Weighted clusters for the transverse-field Ising ferromagnet on the Lieb lattice, h = 1.2

Spins 1/2 with Pauli matrices X, Y, Z sit on the infinite Lieb lattice (a square lattice with an extra site on every bond). Its 2D cell has three sites (A, B1, B2), and B1(0,1) is B1 shifted by (0,1) cells. Each cell's four bonds are equivalent, with J = −1: A–B1, A–B1(0,1), A–B2, A–B2(1,0).
H = Σ J ZᵢZⱼ − h Σ Xᵢ counts each bond once, with h = 1.2. Bound the ground-state energy per site, e.

Bounds are rounded outwards (lower ones down, upper ones up). Gaps and percentages come from the printed numbers.

Let z be the mean of ⟨ZZ⟩ over the bonds and x(A), x(B) those of ⟨X⟩ over each letter's sites. Then e = −(4/3)z − 0.4 x(A) − 0.8 x(B). A site's X term anticommutes with its half of its bonds, of norm 2 at an A site and 1 at a B site. Their squares add, so e ≥ −(1/3)√(1.2² + 2²) − (2/3)√(1.2² + 1²) ≥ −1.8189.

Any state bounds e from above. These repeat a unit along the given cell vectors, perhaps with commuting or disjoint gates on top, so that interval arithmetic can evaluate them on the infinite lattice.
optimized unit | repeated by | e ≤
three unentangled spins | (1,0) (0,1) | −1.6233
three spins with 4 commuting gates exp(−iθSᶻSᶻ), one a bond, in local axes | (1,0) (0,1) | −1.6291
one 12-site cluster | (2,0) (0,2) | −1.6279
one 12-site cluster joined by three 4-site gates | (2,0) (1,−2) | −1.6298

For Anderson's cluster bound, spread one cell's total couplings, −4 for z, −1.2 for x(A) and −2.4 for x(B), over the matching terms in a cluster, to make an operator W. Averaged over its symmetry copies, ⟨W⟩ = 3e in the ground state, so e ≥ λ/3 for its lowest eigenvalue λ. The weights can be tuned, and other terms added with weights that cancel over equivalent places, since neither changes that average. These are six of 44 clusters tried with tuned weights, each the best trade-off of bound and simplicity in its size range, except II, picked as a weaker contrast:
I, a bond with two of its four neighbours and one further site: A, B1, A(0,−1), B1(0,1), A(0,1)
II, A with its four neighbours: A, B1, B2, B1(0,1), B2(1,0)
III, A with its four neighbours and two further sites: A, B1, B1(0,1), B2, B2(1,0), A(1,0), A(−1,0)
IV, A with its four neighbours and four further sites: A, B1, B2, B1(0,1), B2(1,0), A(1,0), A(−1,0), A(0,1), A(0,−1)
V, B1 with its two neighbours and eight further sites: B1, A, A(0,−1), B1(0,1), B1(0,−1), A(0,1), A(0,−2), B2, B2(1,0), B2(0,−1), B2(1,−1)
VI, A with its four neighbours and eight further sites: A, B1, B2, B1(0,1), B2(1,0), A(1,0), A(−1,0), A(0,1), A(0,−1), B1(0,−1), B2(−1,0), B1(0,2), B2(2,0)

The table has certified lower bounds on e, with the number of free weights in brackets. The gap is from a row's best bound to the best trial state's energy, relative to that energy's magnitude, 1.6298.
cluster | sites | bonds | equal weights | tuned weights | added pair terms | added three-site terms | gap | seconds
I | 5 | 4 | −1.6681 | −1.6535 (2) | −1.6535 (4) | −1.6535 (6) | 1.5% | <0.1
II | 5 | 4 | −1.6597 | none free | none free | none free | 1.8% | <0.1
III | 7 | 6 | −1.6881 | −1.6377 (4) | −1.6369 (11) | −1.6368 (25) | 0.43% | 0.4
IV | 9 | 8 | −1.6668 | −1.6331 (2) | −1.6330 (4) | −1.6330 (6) | 0.20% | 0.2
V | 11 | 10 | −1.6812 | −1.6328 (6) | −1.6312 (27) | −1.6311 (113) | 0.080% | 43
VI | 13 | 12 | −1.6707 | −1.6321 (4) | −1.6310 (14) | not run | 0.074% | 8
On VI, tuned weights close 94% of the gap from −1.6707 and added pair terms 2.7%.

Number the sites of IV from 1 to 9. Each row's terms share its weight evenly.
for | terms | equal weight | mean in a ground state of that W | tuned weight
z | 1–2, 1–3, 1–4, 1–5 | −2 | 0.766 | −3
z | 2–9, 3–7, 4–8, 5–6 | −2 | 0.706 | −1
x(A) | 1 | −0.24 | 0.224 | −0.9
x(A) | 6, 7, 8, 9 | −0.96 | 0.604 | −0.3
x(B) | 2, 3, 4, 5 | −2.4 | 0.593 | −2.4
Equal weights let x(A) be 0.224 on site 1 but 0.604 on the equivalent site 6. Tuning gives these two terms the weights −0.90 and −0.075, and both means become 0.390 in a mixture of the tuned W's lowest states. With these rounded weights, interval Cholesky factorization proves W ≥ −4.8995, so e ≥ −1.6332. The table's −1.6331 comes from a separate certificate, with the weights tuned to seven decimals.

The best lower bound is the table's entry for VI with added pair terms, whose certificate isn't printed. So −1.6310 ≤ e ≤ −1.6298. Quantum Monte Carlo on 972 sites at temperature 1/10 gives an uncertified −1.6304 ± 0.0003.

Retuning cluster V, without added terms, at other values of h gives these bounds, beside its uncertified means:
h | e ≥ | z | x(A) | x(B)
0.45 | −1.3755 | 0.97 | 0.12 | 0.22
0.7 | −1.4350 | 0.92 | 0.19 | 0.34
0.95 | −1.5203 | 0.86 | 0.28 | 0.45
1.45 | −1.7762 | 0.63 | 0.53 | 0.69
1.7 | −1.9530 | 0.49 | 0.69 | 0.81
2.2 | −2.3749 | 0.30 | 0.86 | 0.92
Used as a trial state at another h, the original ground state has energy e + (−(1/3)x(A) − (2/3)x(B))(h − 1.2), which can't be below that row's bound. Since e ≤ −1.6298, h = 1.45 gives (1/3)x(A) + (2/3)x(B) ≤ (−1.7762 + 1.6298)/(−0.25) ≤ 0.586 and h = 0.95 gives (1/3)x(A) + (2/3)x(B) ≥ (−1.5203 + 1.6298)/0.25 ≥ 0.438.